Stability against breakup of charges (+3, −1, −1, −1) of masses (5, 2, 2, 1) in a plane

Four point charges move in a continuous plane, with H = Σ pᵢ²/2mᵢ + Σᵢ<ⱼ qᵢqⱼ/rᵢⱼ and ħ = 1. Particles 1 to 4 have charges +3, −1, −1, −1 and masses 5, 2, 2, 1. E is the bottom of the spectrum, at zero total momentum, with identical particles symmetric in space. Labels such as 12 name groups of particles. Is there a bound state, and by how much?

All bounds are rounded outwards (lower ones down, upper ones up). Percentages come from the printed numbers and, except the first trial function's, are rounded down.

By the HVZ theorem the continuum starts at the lowest breakup into two fragments. A trial energy proves binding only against lower bounds on those. A fragment with no attraction counts as 0, and a pair with attraction −g/r and ν = 1/mᵢ + 1/mⱼ has −2g²/ν. Triples are bounded below by a verified local energy (Barta) or by their pairs. Upper bounds come from Gaussians or from their own breakups. Rounded outwards:
12, 13: g = 3, ν = 0.7, energy [−25.715, −25.714]
14: g = 3, ν = 1.2, energy −15
123: [−42.466, −42.344], at least 64% below its pair 12
124, 134: [−34.180, −34.084], at least 32% below its pair 12

The breakups, up to symmetry, are:
fragments | their charges | energy
123 + 4 | +1, −1 | [−42.466, −42.344]
124 + 3 | +1, −1 | [−34.180, −34.084]
12 + 34 | +2, −2 | [−25.715, −25.714]
14 + 23 | +2, −2 | −15
234 + 1 | −3, +3 | 0
The lowest is 123 + 4. If the lowest breakup has oppositely charged fragments, their 1/r tail binds them. Here every breakup is of that type. So the system is bound whatever a trial function gives.

A first trial function is exp(−Σ aᵢⱼrᵢⱼ²), with a₁₂ = a₁₃ = 22, a₁₄ = 1.6 and the rest zero. Its kinetic energy is Σaν ≈ (2 × 22 × 0.7 + 1.6 × 1.2) ≈ 32.7. Each ⟨1/r⟩ is √(2π/Ω), where Ω is the pair's resistance in a network of conductances aᵢⱼ: Ω₁₂ = Ω₁₃ = 0.04545, Ω₁₄ = 0.6250, Ω₂₃ = 0.09091, Ω₂₄ = Ω₃₄ = 0.6705. The potential energy is −6 × 11.76 − 3 × 3.171 + 8.314 + 2 × 3.061 ≈ −65.6. The total, about −32.9, is 23% short of −42.466.

Sums of such Gaussians, symmetrized and with every aᵢⱼ locally optimized as a random search adds terms, under a growing cap on their widths, give in ball arithmetic the upper bounds U. Margins are relative, and rounded down.
Gaussians | U | margin below −42.466 | below −42.344 (no proof) | seconds
1 | −37.1 | −12.7% | −12.4% | 0.02
3 | −42.9 | 1.02% | 1.31% | 0.06
8 | −44.9 | 5.73% | 6.03% | 0.4
20 | −45.441 | 7.00% | 7.31% | 1.1
60 | −45.542 | 7.24% | 7.55% | 2.9
200 | −45.549 | 7.25% | 7.56% | 10

U first passes −42.466 with three Gaussians. The system is bound, by at least 3.08. A separate splitting of H into triples gives E ≥ −46.33, so the binding energy is at most 3.99.

In the last trial state (⟨1/r⟩ is rounded so as to raise the energy, and ⟨r⟩ is uncertified):
pairs | qᵢqⱼ | ⟨1/r⟩ | ⟨r⟩ | ⟨r⟩ of the pair alone
12, 13 | −3 | 15.068 | 0.139 | 0.117
14 | −3 | 6.0847 | 0.365 | 0.200
23 | +1 | 8.4048 | 0.202 | –
24, 34 | +1 | 4.5796 | 0.400 | –